Magnetization steps of spins 3/2 on a Möbius ladder with 6 rungs

All 12 sites have spin s = 3/2. H = Σ J Sᵢ·Sⱼ over 18 bonds:
J = 1 on the path 1–2–…–12, 1–7, 1–12, 2–8, 3–9, 4–10, 5–11, 6–12
Bound the lowest energy E(S) of each total spin. With M the total Sᶻ, which M are provably the ground state's in H − hM?

Bounds on E(S) are rounded outwards (lower ones down, upper ones up), and the largest ε is rounded up. Gaps, steps and percentages come from the printed numbers.

The polarized state has E(18) = 18×2.25 = 40.5. A magnon Σ uᵢS⁻ᵢ lowers this by ε if εuᵢ = Σⱼ J sⱼ(uᵢ − uⱼ). Here Σⱼ J sⱼ is 4.5 on every site, which leads to ε(ε − 3/2)²(ε − 9/2)²(ε − 6)³(ε² − 12ε + 117/4)² = 0. The largest ε is the top root of ε² − 12ε + 117/4, just under 8.5981 (2-fold). With each spin split into 2s spins 1/2, magnons are bosons whose hard cores and SᶻSᶻ repulsion (J > 0) only raise the energy, so E(18 − k) ≥ 40.5 − 8.5981k, and ε is the saturation field.

For S = 6, split H − 3M into solvable pieces and their symmetry images, whose minima add up to a lower bound. S(A) sums the spins on the sites A, and a ⊗ b → c gives the sizes of two spins and of their sum. M′ is a piece's own M:
  0.5 S₁·S₂ − 0.5M′ is least at 3/2 ⊗ 3/2 → 0: 0.5×(−3.75) − 0.5×0 = −1.875 [12 images]
  0.5 S(1,6)·S(7,12) − M′ is least at 3 ⊗ 3 → 1: 0.5×(−11) − 1×1 = −6.5 [6 images]
Bonds in several pieces get their full J: 2×0.5 = 1 on 1–2, 1–7 (and bonds equivalent by symmetry). The pieces' fields total 2×1 + 2×0.5 = 3 on every site. The sum is −12×1.875 − 6×6.5 = −61.5, so at M = S, E(S) ≥ −61.5 + 3S.

A moment bound minimizes ⟨H⟩ requiring only ⟨O†O⟩ ≥ 0 for spin polynomials O of a given degree (at degree 3, scalars and vectors on connected sites), and that S² acts as S(S+1) in the moments used. From degree 2 it also uses two facts about a sector's lowest state: ⟨[H, Sᵢ·Sⱼ×Sₖ]⟩ = 0, and ⟨[O, [H, O]]⟩ ≥ 0 for O = Σ c Sᵢ·Sⱼ. At S = 6 the sizes are 6 (<0.1 s), 126 (0.2 s) and 546 (0.8 s) moments. Certified bounds on E(S), with the pieces retuned for each S:
S | multiplets | magnons ≥ | pieces ≥ | degree 1 ≥ | degree 2 ≥ | degree 3 ≥ | trial ≤
17 | 11 | 31.901 | 31.500 | 11.612 | 31.539 | 31.880 | 31.902
16 | 66 | 23.303 | 22.500 | 3.492 | 23.070 | 23.382 | 23.688
15 | 286 | 14.705 | 13.500 | −4.151 | 15.089 | 15.467 | 15.908
14 | 989 | 6.107 | 5.500 | −11.316 | 7.592 | 8.029 | 8.577
13 | 2871 | −2.491 | −2.500 | −18.004 | 0.580 | 1.059 | 1.702
12 | 7216 | −11.089 | −10.500 | −24.213 | −5.945 | −5.438 | −4.718
11 | 16,016 | −19.687 | −16.500 | −29.945 | −11.983 | −11.458 | −10.660
10 | 31,812 | −28.285 | −22.500 | −35.200 | −17.531 | −16.999 | −16.139
9 | 57,068 | −36.883 | −28.500 | −39.976 | −22.586 | −22.056 | −21.147
8 | 93,016 | −45.481 | −33.500 | −44.276 | −27.146 | −26.625 | −25.681
7 | 138,216 | −54.080 | −38.500 | −48.097 | −31.206 | −30.703 | −29.739
6 | 187,396 | −62.678 | −43.500 | −51.441 | −34.762 | −34.284 | −33.320
5 | 231,308 | −71.276 | −46.500 | −54.307 | −37.811 | −37.361 | −36.423
4 | 258,192 | −79.874 | −49.000 | −56.695 | −40.344 | −39.923 | −39.050
3 | 256,816 | −88.472 | −49.500 | −58.606 | −42.353 | −41.957 | −41.199
2 | 220,286 | −97.070 | −49.500 | −60.039 | −43.844 | −43.461 | −42.874
1 | 149,226 | −105.668 | −49.500 | −60.994 | −44.825 | −44.443 | −44.078
0 | 52,844 | −114.266 | −49.500 | −61.472 | −45.317 | −44.907 | −44.825

Relative to the spectrum's width, about 40.5 + 44.825 = 85.325, the worst gaps to the trial energies are 81% for magnons (at S = 0), 12% for pieces (at S = 6), 24% for degree 1 (at S = 17), 1.7% for degree 2 (at S = 7) and 1.1% for degree 3 (at S = 6).

M = S is lowest wherever its trial energy − hS is below the lower bound − hS′ of every other spin S′. That proves these steps below saturation:
  M = 0 between h = 0 and −44.443 + 44.825 = 0.382
  M = 17 between h = 31.902 − 23.382 = 8.52 and 40.5 − 31.902 = 8.598
The widest of these, at M = 0, spans 4.4% of the saturation field. The table leaves M = 1, 2, 3, 4, 5, 6, 7, 8, 9, 10, 11, 12, 13, 14, 15 and 16 undecided.